Which solvable potential comes closest to a charge screened by a Gaussian cloud?

In the continuum in three dimensions, H = −½∇² + V(r) in atomic units, with V(r) = −erfc(0.02r)/r. With n radial nodes, bound the levels (n = 0, ℓ = 0), (n = 0, ℓ = 2), (n = 1, ℓ = 1) and (n = 2, ℓ = 0) by pointwise comparison with solvable potentials. Errors, in brackets, are relative to the binding energy.

Bounds are rounded outwards (lower ones down, upper ones up). Errors and the gap come from the printed numbers.

Let U be V plus the centrifugal term. If U − W ≥ c everywhere, min–max puts each level above c plus W's level, and U − W ≤ c puts it below. Each c is proved in interval arithmetic, for rounded parameters. Only some of the forms tried are listed. On each side the last is the best, leaving aside any that barely improves on a simpler one or whose fitted range far exceeds the state's radius. Errors are measured from the middle of the node count's interval.

For n = 0, ℓ = 0, U = −erfc(0.02r)/r, and a validated node count gives −0.47744144 < E < −0.47744143.
- The Coulomb form, W = ½[s(s − 1)/r² − b/r], has the level ½[−b²/(2n + 2s)²]. With s = 1 and b = 2: W = −1/r and U − W ≥ 0, tightest at r = ∞. Adding ½[−(2/2)²] ≈ −0.5000 gives E ≥ −0.500 (4.7%).
- Kratzer, with s = 0.99 and b = 1.96: W = −0.00495/r² − 0.98/r and U − W ≥ 0, tightest at r = ∞. Adding ½[−(1.96/1.98)²] ≈ −0.4900 gives E ≥ −0.490 (2.6%).
- The Eckart form, W = ½[s(s − 1)α²/sinh²(αr) − bα coth(αr)], has the level ½[−b²/(2n + 2s)² − α²(n + s)²] if b > 2α(n + s)². With α = 0.023, s = 1 and b = 2: W = −0.023 coth(0.023r) and U − W ≥ 0.022567, tightest at r = 0. Adding ½[−(2/2)² − 0.023²] ≈ −0.500265 gives E ≥ −0.47770 (0.054%).
- The oscillator form, W = ½[s(s − 1)/r² + b²r²], has the level ½[b(4n + 2s + 1)]. With s = 1 and b = 0.301: W = 0.0453005r² and U − W ≤ −0.6511, tightest at r ≈ 2.2. Adding ½[0.301·3] ≈ 0.4515 gives E ≤ −0.199 (58%).
- Coulomb, with s = 1 and b = 2: W = −1/r and U − W ≤ 0.02256759, tightest at r = 0. Adding ½[−(2/2)²] ≈ −0.50000000 gives E ≤ −0.4774324 (0.0019%).
- From above, the search found no gain from moving s away from 1 in the Coulomb and oscillator forms.
The gap is 0.056%. This is how far the two best curves lie from U:
r | 0.28 | 0.66 | 1.3 | 2.4 | 3.8
probability inside r | 2% | 15% | 48% | 86% | 98%
Eckart, below | 0.000050 | 0.000116 | 0.000225 | 0.000406 | 0.000627
Coulomb, above | 2×10⁻⁷ | 0.000001 | 0.000005 | 0.000017 | 0.000043

For n = 0, ℓ = 2, U = −erfc(0.02r)/r + 3/r², and a validated node count gives −0.0333614 < E < −0.0333613.
- Eckart, with α = 0.027, s = 3 and b = 2.03: W = 0.002187/sinh²(0.027r) − 0.027405 coth(0.027r) and U − W ≥ 0.026924, tightest at r ≈ 8.9. Adding ½[−(2.03/6)² − 0.081²] ≈ −0.060515 gives E ≥ −0.03360 (0.72%).
- Coulomb, with s = 3 and b = 1.99: W = 3/r² − 0.995/r and U − W ≤ 0.021773, tightest at r ≈ 9.4. Adding ½[−(1.99/6)²] ≈ −0.055001 gives E ≤ −0.03322 (0.42%).
- Eckart, with α = 0.018, s = 3.01 and b = 2.02: W = 0.0009801162/sinh²(0.018r) − 0.01818 coth(0.018r) and U − W ≤ 0.0244331, tightest at r ≈ 9.2. Adding ½[−(2.02/6.02)² − 0.05418²] ≈ −0.0577640 gives E ≤ −0.033330 (0.094%).

For n = 1, ℓ = 1, U = −erfc(0.02r)/r + 1/r², and a validated node count gives −0.033518 < E < −0.033517.
- Kratzer, with s = 1.72 and b = 1.63: W = 0.6192/r² − 0.815/r and U − W ≥ 0, tightest at r ≈ 4.1 and ∞. Adding ½[−(1.63/5.44)²] ≈ −0.04489 gives E ≥ −0.0449 (34%).
- Eckart, with α = 0.026, s = 2 and b = 2.03: W = 0.000676/sinh²(0.026r) − 0.02639 coth(0.026r) and U − W ≥ 0.026264, tightest at r ≈ 9.4. Adding ½[−(2.03/6)² − 0.078²] ≈ −0.060277 gives E ≥ −0.03402 (1.5%).
- Coulomb, with s = 2 and b = 1.99: W = 1/r² − 0.995/r and U − W ≤ 0.021773, tightest at r ≈ 9.4. Adding ½[−(1.99/6)²] ≈ −0.055001 gives E ≤ −0.03322 (0.89%).

For n = 2, ℓ = 0, U = −erfc(0.02r)/r, and a validated node count gives −0.0335949 < E < −0.0335948.
- Coulomb, with s = 1 and b = 2: W = −1/r and U − W ≥ 0, tightest at r = ∞. Adding ½[−(2/6)²] ≈ −0.05556 gives E ≥ −0.0556 (66%).
- Kratzer, with s = 0.91 and b = 1.88: W = −0.04095/r² − 0.94/r and U − W ≥ 0, tightest at r ≈ 1.4 and ∞. Adding ½[−(1.88/5.82)²] ≈ −0.05217 gives E ≥ −0.0522 (55%).
- Eckart, with α = 0.025, s = 1 and b = 2.02: W = −0.02525 coth(0.025r) and U − W ≥ 0.02525, tightest at r ≈ 7.9 and ∞. Adding ½[−(2.02/6)² − 0.075²] ≈ −0.059485 gives E ≥ −0.03424 (1.9%).
- Coulomb, with s = 1 and b = 1.99: W = −0.995/r and U − W ≤ 0.021773, tightest at r ≈ 9.4. Adding ½[−(1.99/6)²] ≈ −0.055001 gives E ≤ −0.03322 (1.1%).
- Eckart, with α = 0.015, s = 1 and b = 2: W = −0.015 coth(0.015r) and U − W ≤ 0.0230418, tightest at r ≈ 13. Adding ½[−(2/6)² − 0.045²] ≈ −0.0565681 gives E ≤ −0.033526 (0.20%).

By these comparisons, the step from (n = 2, ℓ = 0) up to (n = 1, ℓ = 1) is between −0.0005 and 0.0011, which leaves their order open.